Making a bootstrap see the offset charge of a loop of four Josephson junctions

Superconducting islands 1, 2 and 3 and the ground, 0, are joined by the junctions 1–2, 1–3 (flux phase π), 2–0 (area 2) and 3–0. A junction of the default area, 1, has capacitance C and Josephson energy 0.5, in units of e²/2C. H = 4(n − g)ᵀc⁻¹(n − g) + V, where c is the capacitance matrix in units of C, nⱼ = −i ∂/∂φⱼ counts Cooper pairs, with no cut-off, the offset charges are g = (0.5, 0.75, 0.25), and
  V = −cos φ₂ − 0.5 cos φ₃ + 0.5 cos(φ₁ − φ₃) − 0.5 cos(φ₁ − φ₂).
Bound the ground energy E₀.

Bounds, including those on the charging energy, ε and the shift, are rounded outwards (lower ones down, upper ones up). Gaps and percentages come from the printed numbers.

Here c = [2, −1, −1; −1, 3, 0; −1, 0, 2], so the charging energy at g = 0 is (24n₁² + 16n₁n₂ + 24n₁n₃ + 12n₂² + 8n₂n₃ + 20n₃²)/7. With the offsets it is (48n₁² + 32n₁n₂ + 48n₁n₃ + 24n₂² + 16n₂n₃ + 40n₃² − 84n₁ − 56n₂ − 56n₃ + 49)/14. With uⱼ = exp(iφⱼ), n − g has the same commutators as n, so squares alone can't prove more than the ground energy at g = 0. But charges are integers, which makes each of these products P nonnegative:
  n₁(n₁ − 1), n₂(n₂ − 1), n₃(n₃ − 1), (n₁ + n₂ − 1)(n₁ + n₂ − 2), (n₁ + n₃)(n₁ + n₃ − 1), (n₂ + n₃ − 1)(n₂ + n₃ − 2), (n₁ − n₃)(n₁ − n₃ − 1), (n₁ − n₂)(n₁ − n₂ + 1), (n₂ − n₃)(n₂ − n₃ − 1), (n₁ + n₂ + n₃ − 1)(n₁ + n₂ + n₃ − 2)

Subtracting
  1.5n₁(n₁ − 1) + 0.2n₃(n₃ − 1) + 0.2(n₁ + n₃)(n₁ + n₃ − 1) + 0.8(n₁ + n₂ + n₃ − 1)(n₁ + n₂ + n₃ − 2)
leaves the charging energy (65n₁² + 48n₁n₂ + 100n₁n₃ + 64n₂² − 32n₂n₃ + 116n₃² − 133n₁ − 112n₂ − 84n₃ + 133)/70, which is at least 0.6437 for all real n. Its offset can only raise the energy, so E₀ ≥ 0.6437 + min ε, where ε is the local energy of any exp F under (65n₁² + 48n₁n₂ + 100n₁n₃ + 64n₂² − 32n₂n₃ + 116n₃²)/70 + V. Take
  F = 0.53 cos φ₂ + 0.23 cos φ₃ − 0.27 cos(φ₁ − φ₃) + 0.27 cos(φ₁ − φ₂)
  ∂₁F = 0.27 sin(φ₁ − φ₃) − 0.27 sin(φ₁ − φ₂)
  ∂₂F = −0.53 sin φ₂ + 0.27 sin(φ₁ − φ₂)
  ∂₃F = −0.23 sin φ₃ − 0.27 sin(φ₁ − φ₃)
  ε = (−359238 − 32508 cos φ₁ − 721600 cos φ₂ − 166400 cos φ₃ + 262600 cos(φ₁ − φ₃) − 262600 cos(φ₁ − φ₂) + 179776 cos 2φ₂ − 39008 cos(φ₂ + φ₃) + 2558 cos(φ₂ − φ₃) + 61364 cos 2φ₃ − 114480 cos(φ₁ + φ₂ − φ₃) − 81972 cos(φ₁ − 2φ₃) + 81972 cos(φ₁ − φ₂ + φ₃) + 32508 cos(φ₁ − φ₂ − φ₃) + 114480 cos(φ₁ − 2φ₂) + 59049 cos(2φ₁ − 2φ₃) + 36450 cos(2φ₁ − φ₂ − φ₃) + 59049 cos(2φ₁ − 2φ₂))/1400000
A sum of squares proves ε ≥ −0.9, so E₀ ≥ −0.2563. On the charge states (0, 0, 1), (0, 1, 0), (0, 1, 1), (0, 2, 0), (1, 0, 0), (1, 1, 0),
  H = [33/14, 0, −0.5, 0, 0.25, 0; 0, 17/14, −0.25, −0.5, −0.25, 0; −0.5, −0.25, 17/14, 0, 0, 0.25; 0, −0.5, 0, 33/14, 0, −0.25; 0.25, −0.25, 0, 0, 13/14, −0.5; 0, 0, 0.25, −0.25, −0.5, 13/14],
and the vector (−0.19, 0.3, −0.3, 0.19, 1, 1) gives E₀ ≤ 0.31.

Level L imposes ⟨O†O⟩ ≥ 0 on products of up to L of V's exponentials, or up to L − 1 and one charge, and ⟨O†PO⟩ ≥ 0 on products of up to L − 1. The duals are checked exactly. The gap is the distance to the best upper bound, relative to the shift E₀(g) − E₀(0) ≈ 0.570.

L | free moments | lower bound without P | with P | gap | seconds
1 | 38 | −0.57 | −0.16 | 0.62 | 0.06
2 | 340 | −0.3854 | 0.1807 | 0.022 | 9

A trial state with all |nⱼ| ≤ 9 gives E₀ ≤ 0.193. At g = 0, the last bound without P and a similar trial state put E₀(0) in [−0.3854, −0.3769], so the shift lies in [0.5576, 0.5784]. At level 2 the heaviest term with P is about 0.93 O†PO, with P = n₁(n₁ − 1) and O ≈ 1 + 0.1u₁u₃⁻¹ − 0.1u₁u₂⁻¹, rounded to tenths and without any smaller terms.

kept at level 2 (selected cases) | lower bound | part of the full gain
no P | −0.3854 | 0%
only ⟨P⟩ ≥ 0 | 0.0189 | 71.4%
only single islands' P | 0.0562 | 78.0%
only P = n₁(n₁ − 1) | −0.0155 | 65.3%
only P = n₂(n₂ − 1) | −0.3422 | 7.6%
only P = n₃(n₃ − 1) | −0.2702 | 20.3%
only P = (n₁ + n₂ − 1)(n₁ + n₂ − 2) | −0.3422 | 7.6%
only P = (n₁ + n₃)(n₁ + n₃ − 1) | −0.2702 | 20.3%
only P = (n₂ + n₃ − 1)(n₂ + n₃ − 2) | −0.3854 | 0%
only P = (n₁ + n₂ + n₃ − 1)(n₁ + n₂ + n₃ − 2) | −0.2792 | 18.8%
everything | 0.1807 | 100%

The last optimum without P has ⟨n⟩ = g, and its least ⟨P⟩ is ⟨n₁(n₁ − 1)⟩ = −0.23, which no integer charge allows.

As the first offset varies, with the products P shifted to follow it:

g₁ | E₀, from level 2 and a trial state
0 | [−0.210, −0.196]
0.2 | [−0.021, −0.008]
0.4 | [0.267, 0.303]
0.6 | [0.0295, 0.0380]
0.8 | [−0.185, −0.172]